Where the heavier nuclei go in LiH₅⁷⁺ as a piece of the simple cubic lattice

Sites 1–6 are fixed at (0,0,1), (0,1,0), (0,1,1), (1,1,1), (1,2,1) and (2,2,1), in units of 0.7. Arrangement I has Li on 1; II has Li on 2; III has Li on 3; IV has Li on 4; V has Li on 5; VI has Li on 6. The other sites hold protons. An electron in ℝ³ has H = −½Δ − Σ Zᵢ/rᵢ in atomic units, Zᵢ being the 6 charges and rᵢ its distances to them. How do I, II, III, IV, V and VI rank by the ground energy E, and by E + U with the nuclear repulsion U?

Bounds are rounded outwards (lower ones down, upper ones up). Differences and the percentage come from the printed bounds.

First, each one's point group, its repulsion, and the upper bound from an atomic orbital exp(−Zᵢrᵢ) on the best site:
I (C₁): U = 7/0.7 + 9/√0.98 + 1/√1.47 + 4/√2.45 + 1/√2.94 + 3/√3.92 is in [24.57010, 24.57011]. Site 1 feels the potential 1/0.7 + 2/0.990 + 1/1.57 + 1/1.98 ≈ 4.59, and gives E ≤ −9.00.
II (C₁): U = 7/0.7 + 9/√0.98 + 3/√1.47 + 2/√2.45 + 3/√2.94 + 1/√3.92 is in [25.09819, 25.09820]. Site 2 feels the potential 1/0.7 + 2/0.990 + 1/1.21 + 1/1.71 ≈ 4.86, and gives E ≤ −9.26.
III (C₁): U = 11/0.7 + 7/√0.98 + 1/√1.47 + 4/√2.45 + 1/√2.94 + 1/√3.92 is in [27.25393, 27.25394]. Site 3 feels the potential 3/0.7 + 1/0.990 + 1/1.57 ≈ 5.93, and gives E ≤ −10.2.
IV (C₁): U = 9/0.7 + 11/√0.98 + 1/√1.47 + 2/√2.45 + 1/√2.94 + 1/√3.92 is in [27.15964, 27.15965]. Site 4 feels the potential 2/0.7 + 3/0.990 ≈ 5.89, and gives E ≤ −10.2.
V (C₁): U = 9/0.7 + 7/√0.98 + 3/√1.47 + 4/√2.45 + 1/√2.94 + 1/√3.92 is in [26.04636, 26.04637]. Site 5 feels the potential 2/0.7 + 1/0.990 + 1/1.21 + 1/1.57 ≈ 5.33, and gives E ≤ −9.68.
VI (C₁): U = 7/0.7 + 7/√0.98 + 1/√1.47 + 4/√2.45 + 3/√2.94 + 3/√3.92 is in [23.71622, 23.71623]. Site 6 feels the potential 1/0.7 + 1/0.990 + 1/1.57 + 1/1.71 + 1/1.98 ≈ 4.17, and gives E ≤ −8.58.

By Lieb's monotonicity theorem, E can't fall if none of the 15 distances shrinks. No matching of equal nuclei does that for any two of I, II, III, IV, V and VI.

Write E = −k²/2. Relative to −½Δ + k²/2, each k/rᵢ has the eigenvalue 1/n on the nth shell of Sturmians (hydrogen orbitals with exponent k) about its site. Raising these to 1/(N+1) past shell N can only strengthen the attraction, and dropping them only weaken it, so finite matrices enclose E (Birman–Schwinger). The table has these enclosures, and how many of the 15 pairs they order.
N | I | II | III | IV | V | VI | by E | by E+U | time
2 | [−11.4, −7.1] | [−11.4, −7.3] | [−11.8, −8.1] | [−11.7, −7.9] | [−11.6, −7.5] | [−11.3, −6.6] | 0 | 0 | 0.1 s
4 | [−9.79, −8.82] | [−9.95, −9.15] | [−10.70, −9.96] | [−10.63, −10.09] | [−10.22, −9.45] | [−9.41, −8.30] | 7 | 8 | 0.2 s
6 | [−9.55, −9.23] | [−9.76, −9.50] | [−10.55, −10.32] | [−10.51, −10.34] | [−10.05, −9.80] | [−9.12, −8.74] | 13 | 13 | 0.9 s
8 | [−9.49, −9.34] | [−9.71, −9.59] | [−10.503, −10.402] | [−10.477, −10.397] | [−10.00, −9.88] | [−9.04, −8.86] | 14 | 14 | 5.2 s

N = 8 leaves open III/IV in E, and III/IV in E + U. The ground state is invariant under its point group, and the same shells give a floor ρ under the second invariant level. So an invariant Gaussian trial function with variance σ² has Temple's E ≥ ⟨H⟩ − σ²/(ρ − ⟨H⟩).
III: 678 functions (29 s) give E ≤ ⟨H⟩ ≤ −10.465815 and σ² ≤ 0.000466; with ρ = −6.53, E(III) ≥ −10.465815 − 0.000466/3.935815 ≥ −10.46594.
IV: 678 functions (29 s) give E ≤ ⟨H⟩ ≤ −10.446447 and σ² ≤ 0.000460; with ρ = −6.53, E(IV) ≥ −10.446447 − 0.000460/3.916447 ≥ −10.44657.

With the best bounds above, the differences in E are IV − III in [0.01924, 0.01950], V − IV in [0.44, 0.57], II − V in [0.17, 0.41], I − II in [0.10, 0.37] and VI − I in [0.30, 0.63]. So III < IV < V < II < I < VI. The widest enclosure is 13% of the least difference between III and VI, 1.425815. The differences in E + U are I − VI in [0.22, 0.56], II − I in [0.15, 0.43], V − II in [0.53, 0.78], IV − V in [0.54, 0.67] and III − IV in [0.07478, 0.07506]. So VI < I < II < V < IV < III.